Pa⁷⁶⁺ with a weaker or stronger exclusion principle

Pa⁷⁶⁺ (phosphorus-like protactinium) has 15 electrons and a fixed nucleus, with H = Σᵢ(−½∇ᵢ² − 91/rᵢ) + W (continuum, nonrelativistic, atomic units), where W sums 1/rᵢⱼ over 105 pairs. Suppose that the electrons were fermions with g spin states: g = 2 is the real case, and g = 15 has the same lowest energy as bosons. Bound the lowest energy E(g) for g = 1, 2, 4, 8, 12 and 15.

Bounds on energies and on their ratios are rounded outwards (lower ones down, upper ones up). Gaps and percentages come from the printed numbers.

Without W, shell n holds gn² particles at −4140.5/n²:

g | shell populations | Σ 1/(2n²) | E(g) ≥
1 | 1, 4, 9, 1 | 49/32 | −12681
2 | 2, 8, 5 | 41/18 | −18863
4 | 4, 11 | 27/8 | −27949
8 | 8, 7 | 39/8 | −40370
12 | 12, 3 | 51/8 | −52792
15 | 15 | 15/2 | −62108

Smearing the 15 electrons to Gaussians of width s lowers their repulsion, and their difference from a screening charge (charges q shaped like exp(−r²/a²)) has a positive Coulomb energy. Dropping that square gives Onsager's inequality W ≥ Σᵢu(rᵢ) − D, with u(r) = maxₛ[Σq erf(r/√(a² + s²))/r − 1/(√(2π)s)] and D = ΣΣqq′/√(π(a² + a′²)). That leaves independent electrons, whose lowest levels we add up. This holds for every g, with g(2l + 1) places in each level of −½∇² − 91/r + u.

For g = 1, (q, a) = (1.7, 0.026), (5.7, 0.072), (7.5, 0.16) gives D ≤ 871.15 and, per electron, the lower bounds 1s −3970.44, 2s −905.92, 2p³ −897.25, 3s −374.79, 3p³ −370.27, 3d⁵ −361.63, 4s −202.91, so E(1) ≥ −11064.77 − 871.15 ≥ −11936. Hartree–Fock for 1s 2s 2p³ 3s 3p³ 3d⁵ 4s gives E(1) ≤ −11858.

For g = 2, (q, a) = (1.9, 0.017), (6.8, 0.049), (6.3, 0.14) gives D ≤ 1277.05 (the unrounded sum of self-energies near 84.7, 376, 113 and cross terms near 281, 95.8, 326) and, per electron, the lower bounds 1s² −3892.48, 2s² −876.05, 2p⁶ −860.46, 3s² −365.73, 3p³ −359.64, so E(2) ≥ −16510.20 − 1277.05 ≥ −17788. Hartree–Fock for [Ne] 3s² 3p³ gives E(2) ≤ −17628.

For g = 4, (q, a) = (2.4, 0.012), (4, 0.032), (8.5, 0.067) gives D ≤ 1993.02 and, per electron, the lower bounds 1s⁴ −3789.00, 2s⁴ −841.19, 2p⁷ −818.55, so E(4) ≥ −24250.61 − 1993.02 ≥ −26244. Hartree–Fock for 1s⁴ 2s⁴ 2p⁷ gives E(4) ≤ −25949.

For g = 8, (q, a) = (2.9, 0.0092), (4.7, 0.019), (7.2, 0.066) gives D ≤ 2779.94 and, per electron, the lower bounds 1s⁸ −3679.49, 2s⁷ −827.78, so E(8) ≥ −35230.38 − 2779.94 ≥ −38011. Hartree–Fock for 1s⁸ 2s⁷ gives E(8) ≤ −37508.

For g = 12, (q, a) = (3.5, 0.0084), (7.7, 0.018), (3.7, 0.06) gives D ≤ 4272.21 and, per electron, the lower bounds 1s¹² −3541.70, 2s³ −804.51, so E(12) ≥ −44913.93 − 4272.21 ≥ −49187. Hartree–Fock for 1s¹² 2s³ gives E(12) ≤ −48431.

For g = 15, (q, a) = (2.3, 0.0071), (7.9, 0.014), (4.7, 0.026) gives D ≤ 5592.11 (the unrounded sum of self-energies near 297, 1778, 339 and cross terms near 1306, 453, 1419) and, per electron, the lower bounds 1s¹⁵ −3445.53, so E(15) ≥ −51682.95 − 5592.11 ≥ −57276. Hartree–Fock for 1s¹⁵ gives E(15) ≤ −56299. By hand, 15 copies of exp(−ζr) with ζ = 91 − 5 × 14/16 = 86.625 give −15ζ²/2 ≤ −56279.

Each gap, split by evaluating the steps in the determinant, against its exchange and self-interaction energy X (uncertified):

g | gap | gap/upper bound's size | smearing loss | dropped square | the rest | X | gap/X
1 | 78 | 0.66% | 30 | 47 | 1 | 151 | 0.52
2 | 160 | 0.91% | 73 | 85 | 2 | 182 | 0.88
4 | 295 | 1.1% | 141 | 152 | 2 | 234 | 1.3
8 | 503 | 1.3% | 235 | 265 | 3 | 277 | 1.8
12 | 756 | 1.6% | 340 | 411 | 5 | 350 | 2.2
15 | 977 | 1.7% | 436 | 535 | 6 | 403 | 2.4

Thomas–Fermi theory would make E proportional to g^(2/3), which ratios of the bounds can test.

g | (g/2)^(2/3) | E(g)/E(2), certified | that scaling is
1 | 0.630 | 0.666 to 0.678 | too small
4 | 1.587 | 1.458 to 1.489 | too large
8 | 2.520 | 2.108 to 2.157 | too large
12 | 3.302 | 2.722 to 2.791 | too large
15 | 3.832 | 3.164 to 3.250 | too large

So the exclusion principle costs Pa⁷⁶⁺ between 38511 and 39648 hartree.